Ground-state bootstrap of three planar rotors with ferromagnetic coupling

The angles φⱼ have period 2π, and nⱼ = −i ∂/∂φⱼ has no cut-off. H = n₁² + n₂² + 2n₃² + V, with
  V = −6 cos 2φ₁ − 0.5 cos(φ₁ − φ₃) − 0.5 cos(φ₁ − φ₂) − 0.5 cos(φ₂ − φ₃) − 4 cos 2φ₃.
Bound the ground energy E₀ on both sides.

Bounds are rounded outwards (lower ones down, upper ones up). Gaps and growth factors come from the printed numbers.

The ground state is invariant under (φ₁, φ₂, φ₃) → (−φ₁, −φ₂, −φ₃) and (φ₁, φ₂, φ₃) → (φ₁ + π, φ₂ + π, φ₃ + π). For an angle θ, write i[H, θ] = 2κm with [θ, m] = i, and V′ = i[m, V]. The stationarity of m sin tθ is the recursion 2κt⟨m cos tθ m⟩ = ⟨V′ sin tθ⟩ − ½κt³⟨cos tθ⟩. For instance, at t = 1:
  θ = 2φ₁: κ = 4, m = 0.5n₁, V′ = 6 sin 2φ₁ + 0.25 sin(φ₁ − φ₃) + 0.25 sin(φ₁ − φ₂)
    ⟨m cos θ m⟩ = (24 − 16⟨cos 2φ₁⟩ + ⟨cos(φ₁ + φ₂)⟩ + ⟨cos(φ₁ + φ₃)⟩ − 24⟨cos 4φ₁⟩ − ⟨cos(3φ₁ − φ₃)⟩ − ⟨cos(3φ₁ − φ₂)⟩)/64
  θ = φ₁ − φ₃: κ = 3, m = (n₁ − 2n₃)/3, V′ = (24 sin 2φ₁ + 3 sin(φ₁ − φ₃) + sin(φ₁ − φ₂) + 2 sin(φ₂ − φ₃) − 32 sin 2φ₃)/6
    ⟨m cos θ m⟩ = (3 + 56⟨cos(φ₁ + φ₃)⟩ − 18⟨cos(φ₁ − φ₃)⟩ + 2⟨cos(φ₁ − φ₂)⟩ + ⟨cos(φ₂ − φ₃)⟩ − 24⟨cos(3φ₁ − φ₃)⟩ − 3⟨cos(2φ₁ − 2φ₃)⟩ − ⟨cos(2φ₁ − φ₂ − φ₃)⟩ − 2⟨cos(φ₁ + φ₂ − 2φ₃)⟩ − 32⟨cos(φ₁ − 3φ₃)⟩)/72

For a real periodic F, H is the local energy ε = (H exp F)/exp F plus a positive form in the operators ∂ⱼ − ∂ⱼF. Take
  F = 0.76 cos 2φ₁ + 0.07 cos(φ₁ − φ₃) + 0.13 cos(φ₁ − φ₂) + 0.11 cos(φ₂ − φ₃) + 0.34 cos 2φ₃
  ∂₁F = −1.52 sin 2φ₁ − 0.07 sin(φ₁ − φ₃) − 0.13 sin(φ₁ − φ₂)
  ∂₂F = 0.13 sin(φ₁ − φ₂) − 0.11 sin(φ₂ − φ₃)
  ∂₃F = 0.07 sin(φ₁ − φ₃) + 0.11 sin(φ₂ − φ₃) − 0.68 sin 2φ₃
  ε = −1.66 − 2.96 cos 2φ₁ − 0.1976 cos(φ₁ + φ₂) − 0.2016 cos(φ₁ + φ₃) − 0.3043 cos(φ₁ − φ₃) − 0.2554 cos(φ₁ − φ₂) − 0.1496 cos(φ₂ + φ₃) − 0.1791 cos(φ₂ − φ₃) − 1.28 cos 2φ₃ + 1.1552 cos 4φ₁ + 0.1064 cos(3φ₁ − φ₃) + 0.1976 cos(3φ₁ − φ₂) + 0.00735 cos(2φ₁ − 2φ₃) + 0.0091 cos(2φ₁ − φ₂ − φ₃) + 0.0169 cos(2φ₁ − 2φ₂) + 0.0154 cos(φ₁ + φ₂ − 2φ₃) + 0.0952 cos(φ₁ − 3φ₃) + 0.0143 cos(φ₁ − 2φ₂ + φ₃) + 0.01815 cos(2φ₂ − 2φ₃) + 0.1496 cos(φ₂ − 3φ₃) + 0.4624 cos 4φ₃
A sum of squares proves ε ≥ −5.8, so E₀ ≥ −5.8.

At level L, an operator O combines products of up to L of V's exponentials, and of up to L − 1 with one nⱼ. Every state has ⟨O†O⟩ ≥ 0, and the ground state is stationary and has ⟨O†[H, O]⟩ ≥ 0 too. The least and greatest ⟨H⟩ that they allow bound E₀, by exactly checked semidefinite duals. The gap is from the lower bound to the best trial energy, relative to the energy gained from V, −E₀ ≈ 4.18.

L | operators | lower, from ⟨O†O⟩ alone | lower | upper | gap | seconds
1 | 14 | −5.25 | −4.88 | none | 0.17 | 0.1
2 | 84 | −4.265 | −4.205 | −1.10 | 0.0062 | 20

Trial states give E₀ ≤ −4.156 (a product state) and E₀ ≤ −4.179 (all |nⱼ| ≤ 9). With constraints left out at level 2:

restriction | lower | distance from the best trial energy grows by
only multiples of one term's angle | −4.248 | ×2.7
no new operator uses φ₁ − φ₂ | −4.226 | ×1.8
no new operator uses 2φ₃ | −4.32 | ×5.4

The constraints bound other means too. The last two columns are uncertified.

mean of | certified at level 2, with ⟨H⟩ ≤ the trial energy | an optimum of ⟨O†O⟩ ≥ 0 at level 1 | product state
cos(φ₁ − φ₂) | [0.42, 0.59] | 0.55 | 0.52
cos(φ₁ − φ₃) | [0.53, 0.75] | 0.62 | 0.68
cos(φ₂ − φ₃) | [0.35, 0.52] | 0.52 | 0.42
cos 2φ₁ | [0.696, 0.721] | 0.72 | 0.71

Second-order perturbation theory gives −5.65, which is provably too low. The harmonic approximation min V + ½Σω, with min V ≈ −11.5 and ω ≈ 1.40, 7.07, 8.25, gives −3.14, which is provably too high.